Exact dimer ground states of a spin-(3/2, 3/2, ½) chain with one dimer and a lone spin per cell

Each cell n ∈ ℤ has spins aₙ, bₙ and cₙ of lengths 3/2, 3/2 and ½ (ħ = 1), in that order. With Tₙ = aₙ + bₙ,

H = D + λV, D = Σₙ 0.5 Tₙ², V = Σₙ [bₙ·Tₙ₊₁ − cₙ·Tₙ₊₁ + 2 cₙ·Tₙ + aₙ₊₁·Tₙ].

Singlets on these dimers have energy 0. Bracket the range −λ₋ ≤ λ ≤ λ₊ in which no state is lower.

Bounds are rounded outwards (lower ones down, upper ones up), but values after ≈ are rounded to the nearest. Percentages come from the printed bounds.

If C is a spin, or a sum of spins, outside a dimer of total spin T, and has length at most ℓ, then −r T²/2 ≤ C·T ≤ ℓ T²/2, with r = 1 for ℓ = ½ and ℓ + 1 otherwise, the triplet being the worst case. H ≥ 0 as long as each dimer's term in D pays for its terms in λV.

For λ > 0, the terms of V, grouped by dimer, obey (bₙ₋₁ + cₙ + aₙ₊₁)·Tₙ + cₙ·Tₙ − cₙ₋₁·Tₙ ≥ −(9/2 + 1 + 1/2) Tₙ²/2, so λ₊ ≥ 1/6. H is also the sum of the translates of

0.375 T₁² + 0.125 T₂² + λ[b₁·T₂ − c₁·T₂ + 2 c₁·T₁ + a₂·T₁],

which on a₁…b₂ first turns negative at |λ| = 0.1852 for total spin ½, 0.1854 for 3/2, 0.2284 for 5/2 and 0.2860 for 7/2 (and no sooner for any other), so λ₊ ≥ 0.185.

Any state with ⟨λV⟩ < 0 wins once |λ| > ⟨D⟩/|⟨V⟩|. Trial states that gained little or nothing are left out. As a product state that repeats every two cells, couple c₁ + a₂ (spin 2) with b₁ to total spin ½, pointing down, so that ⟨b₁·c₁⟩ = −9/8, ⟨b₁·a₂⟩ = −27/8, ⟨cᶻ₁⟩ = −1/4, ⟨aᶻ₂⟩ = −3/4 and ⟨bᶻ₁⟩ = 1/2; likewise c₂ + a₃ with b₂, pointing up. Per cell this has ⟨D⟩ = 33/8 and ⟨V⟩ = −177/16, so λ₊ ≤ 22/59 ≈ 0.3729. The best state of a finite run, with singlets and unpolarized lone spins elsewhere, gives λ₊ ≤ 0.3327 on a₁…b₂ (total spin ½), 0.2701 on a₁…c₂ (0) and 0.2614 on c₁…c₃ (½). Matrix-product states of bond dimension χ give λ₊ ≤ 1.0933/4.4305 ≤ 0.2468 (χ = 4), 0.7965/3.5897 ≤ 0.2219 (χ = 8), 0.7024/3.2447 ≤ 0.2165 (χ = 16) and 0.7199/3.3468 ≤ 0.2152 (χ = 32). Sharing each term among its copies in a cluster, equally or optimally, gives these lower bounds on λ₊:

best cluster tried of each length | equal shares | optimized | short of 0.2152 by | time
a₁…b₂ | 0.166 | 0.185 | 14% | 0.06 s
a₁…c₂ | 0.183 | 0.185 | 14% | 0.09 s
a₁…a₃ | 0.161 | 0.194 | 9.9% | 0.7 s
c₁…a₄ | 0.172 | 0.194 | 9.9% | 4 s

So 0.194 ≤ λ₊ ≤ 0.2152. The lower bound comes from the row a₁…a₃, and the upper from the state with χ = 32, by separate certificates that are not printed.

For λ < 0, the terms of −V, grouped by dimer, obey cₙ₋₁·Tₙ − (bₙ₋₁ + cₙ + aₙ₊₁)·Tₙ − cₙ·Tₙ ≥ −(1 + 7/2 + 1/2) Tₙ²/2, so λ₋ ≥ 1/5. H is also the sum of the translates of

0.28 T₁² + 0.22 T₂² + λ[b₁·T₂ − c₁·T₂ + 2 c₁·T₁ + a₂·T₁],

which on a₁…b₂ first turns negative at |λ| = 0.2630 for total spin ½, 0.2604 for 3/2, 0.3271 for 5/2 and 0.3879 for 7/2 (and no sooner for any other), so λ₋ ≥ 0.26.

As a product state that repeats every cell, point a₁, b₁, c₁ up. Per cell this has ⟨D⟩ = 6 and ⟨V⟩ = 21/2, so λ₋ ≤ 4/7 ≈ 0.5714. Finite runs give λ₋ ≤ 0.5303 on c₁…c₂ (total spin 1), 0.5035 on a₁…b₂ (3/2), 0.3856 on c₁…b₃ (1) and 0.3589 on c₁…c₃ (3/2). Matrix-product states give λ₋ ≤ 1.2073/3.6150 ≤ 0.334 (χ = 4), 0.7168/2.4179 ≤ 0.2965 (χ = 8), 0.5256/1.8412 ≤ 0.2855 (χ = 16) and 0.5412/1.9151 ≤ 0.2826 (χ = 32). The shares printed above for a₁…b₂ are rounded, so its optimized bound below is higher. Clusters give these lower bounds on λ₋:

best cluster tried of each length | equal shares | optimized | short of 0.2826 by | time
a₁…b₂ | 0.251 | 0.2609 | 7.7% | 0.06 s
a₁…c₂ | 0.234 | 0.261 | 7.6% | 0.1 s
a₁…a₃ | 0.191 | 0.261 | 7.6% | 0.7 s
c₁…a₄ | 0.218 | 0.261 | 7.6% | 4 s

So 0.261 ≤ λ₋ ≤ 0.2826. The lower bound comes from the row a₁…c₂, and the upper from the state with χ = 32, by separate certificates that are not printed.